Completing the square for an oscillator with a non-polynomial term in three dimensions

(a) A particle in three dimensions has H = −∇² + V with V = r²/4 − 1/(1 + r²)² (ħ²/2m = 1). E₀ is its lowest energy with angular momentum ℓ = 1. Bound E₀ from below by factorizing H, and from above by a trial state.
(b) As in (a), with V = r² − 1/(1 + r²)².
(c) As in (a), with V = 9r² − 1/(1 + r²)².

Bounds are rounded outwards (lower ones down, upper ones up). Gaps, and the percentages by which bounds miss, come from the rounded numbers as printed.

(a) Writing ψ = rYf(r), with Y a spherical harmonic, makes f a radial function in 5 dimensions, with ∇²f = f″ + 4f′/r and weight r⁴. Put y = 1/(1 + r²) ∈ (0, 1], so that y′ = −2ry², r² = 1/y − 1 and V = 1/(4y) − 1/4 − y².

For real W(r), integrating ‖f′ + Wf‖² by parts gives H = A†A + U, with A = d/dr + W and U = V + div W − W², where div W = W′ + 4W/r. As A†A ≥ 0, E₀ ≥ inf U, and a number lies under U if the difference can be written with no negative term.

With W = ary, U = 1/(4y) − 1/4 + (3a − a²)y + (a² + 2a − 1)y², and inf U is largest near a = 2.19. For W = 2ry,
  div W = 6y + 4y² and W² = 4y − 4y²
  U = 1/(4y) − 1/4 + 2y + 7y²
  y(U − 13/8) = 1/4 − 15y/8 + 2y² + 7y³ = (y − 1/4)²(39/16 + 7y) + (49/16)(y − 5/28)² ≥ 0
so E₀ ≥ 13/8 > 1.62.

Upper bound. The mean energy of any trial state is at least E₀. The state f = y^a has ⟨yⁿ⁺¹⟩/⟨yⁿ⟩ = (4a + 2n − 5)/(2(2a + n)), and kinetic energy 5a(4a − 5)/(2(2a + 1)). So ⟨H⟩ = 5a(4a − 5)/(2(2a + 1)) + (2a − 1)/(2(4a − 7)) − 1/4 − (4a − 5)(4a − 3)/(8a(2a + 1)), which has a minimum near a = 2.03, and a = 2 gives E₀ ≤ 3 + 3/2 − 1/4 − 3/16 = 65/16 < 4.07.

A more flexible state does better. Take f = (1 − y)φ with φ = y^(5/2), so that f′/φ = r(7y² − 5y). Averaging over the normalized φ², ⟨yⁿ⁺¹⟩/⟨yⁿ⟩ = (2n + 5)/(2(n + 5)), so ⟨1/y⟩ = 8/3, ⟨y⟩ = 1/2, ⟨y²⟩ = 7/24, ⟨y³⟩ = 3/16 and ⟨y⁴⟩ = 33/256. Then
  norm = ⟨1 − 2y + y²⟩ = 1 − 1 + 7/24 = 7/24
  kinetic = ⟨25y − 95y² + 119y³ − 49y⁴⟩ = 25/2 − 665/24 + 357/16 − 1617/256 = 605/768
  potential = ⟨1/(4y) − 3/4 + 3y/4 − 5y²/4 + 2y³ − y⁴⟩ = 2/3 − 3/4 + 3/8 − 35/96 + 3/8 − 33/256 = 133/768
and E₀ ≤ (605/768 + 133/768)/(7/24) = 369/112 < 3.30.

So 1.62 ≤ E₀ ≤ 3.30, a gap of 49% of the height above the bottom of the well (3.44). Numerically (uncertified) E₀ ≈ 2.435. On the same scale the lower bound misses it by 24%, and the upper bounds 4.07 and 3.30 by 48% and 25%. In the numerical state, ⟨A†A⟩ makes up 38% of E₀ − 13/8 and ⟨U − 13/8⟩ the other 62%.

(b) Put y = 1/(1 + r²) ∈ (0, 1], so that y′ = −2ry², r² = 1/y − 1 and V = 1/y − 1 − y².

With W = ar, U = (1 − a²)/y + a² + 5a − 1 − y², and inf U is largest near a = 1.00. For W = r,
  div W = 5 and W² = 1/y − 1
  U = 5 − y²
  U − 4 = 1 − y² ≥ 0
so E₀ ≥ 4.

Upper bound. The state f = y^a has ⟨yⁿ⁺¹⟩/⟨yⁿ⟩ = (4a + 2n − 5)/(2(2a + n)), and kinetic energy 5a(4a − 5)/(2(2a + 1)). So ⟨H⟩ = 5a(4a − 5)/(2(2a + 1)) + 2(2a − 1)/(4a − 7) − 1 − (4a − 5)(4a − 3)/(8a(2a + 1)), which has a minimum near a = 2.29, and a = 5/2 gives E₀ ≤ 125/24 + 8/3 − 1 − 7/24 = 79/12 < 6.59.

A more flexible state does better. Take f = (1 − y)φ with φ = y³, so that f′/φ = r(8y² − 6y). Averaging over the normalized φ², ⟨yⁿ⁺¹⟩/⟨yⁿ⟩ = (2n + 7)/(2(n + 6)), so ⟨1/y⟩ = 2, ⟨y⟩ = 7/12, ⟨y²⟩ = 3/8, ⟨y³⟩ = 33/128 and ⟨y⁴⟩ = 143/768. Then
  norm = ⟨1 − 2y + y²⟩ = 1 − 7/6 + 3/8 = 5/24
  kinetic = ⟨36y − 132y² + 160y³ − 64y⁴⟩ = 21 − 99/2 + 165/4 − 143/12 = 5/6
  potential = ⟨1/y − 3 + 3y − 2y² + 2y³ − y⁴⟩ = 2 − 3 + 7/4 − 3/4 + 33/64 − 143/768 = 253/768
and E₀ ≤ (5/6 + 253/768)/(5/24) = 893/160 < 5.59.

So 4.00 ≤ E₀ ≤ 5.59, a gap of 27% of the height above the bottom of the well (5.86). Numerically (uncertified) E₀ ≈ 4.857. On the same scale the lower bound misses it by 15%, and the upper bounds 6.59 and 5.59 by 30% and 13%. In the numerical state, ⟨A†A⟩ makes up under 1% of E₀ − 4 and ⟨U − 4⟩ the rest.

(c) Put y = 1/(1 + r²) ∈ (0, 1], so that y′ = −2ry², r² = 1/y − 1 and V = 9/y − 9 − y².

With W = ar, U = (9 − a²)/y + a² + 5a − 9 − y², and inf U is largest near a = 3.00. For W = 3r,
  div W = 15 and W² = 9/y − 9
  U = 15 − y²
  U − 14 = 1 − y² ≥ 0
so E₀ ≥ 14.

Upper bound. The state f = y^a has ⟨yⁿ⁺¹⟩/⟨yⁿ⟩ = (4a + 2n − 5)/(2(2a + n)), and kinetic energy 5a(4a − 5)/(2(2a + 1)). So ⟨H⟩ = 5a(4a − 5)/(2(2a + 1)) + 18(2a − 1)/(4a − 7) − 9 − (4a − 5)(4a − 3)/(8a(2a + 1)), which has a minimum near a = 3.32, and a = 3 gives E₀ ≤ 15/2 + 18 − 9 − 3/8 = 129/8 < 16.13.

A more flexible state does better. Take f = (1 − 4y/5)φ with φ = y⁴, so that f′/φ = r(8y² − 8y). Averaging over the normalized φ², ⟨yⁿ⁺¹⟩/⟨yⁿ⟩ = (2n + 11)/(2(n + 8)), so ⟨1/y⟩ = 14/9, ⟨y⟩ = 11/16, ⟨y²⟩ = 143/288, ⟨y³⟩ = 143/384 and ⟨y⁴⟩ = 221/768. Then
  norm = ⟨1 − 8y/5 + 16y²/25⟩ = 1 − 11/10 + 143/450 = 49/225
  kinetic = ⟨64y − 192y² + 192y³ − 64y⁴⟩ = 44 − 286/3 + 143/2 − 221/12 = 7/4
  potential = ⟨9/y − 117/5 + 504y/25 − 169y²/25 + 8y³/5 − 16y⁴/25⟩ = 14 − 117/5 + 693/50 − 24167/7200 + 143/240 − 221/1200 = 10909/7200
and E₀ ≤ (7/4 + 10909/7200)/(49/225) = 23509/1568 < 15.00.

So 14.00 ≤ E₀ ≤ 15.00, a gap of 6.4% of the height above the bottom of the well (15.6). Numerically (uncertified) E₀ ≈ 14.633. On the same scale the lower bound misses it by 4.1%, and the upper bounds 16.13 and 15.00 by 9.6% and 2.4%. In the numerical state, ⟨A†A⟩ makes up under 1% of E₀ − 14 and ⟨U − 14⟩ the rest.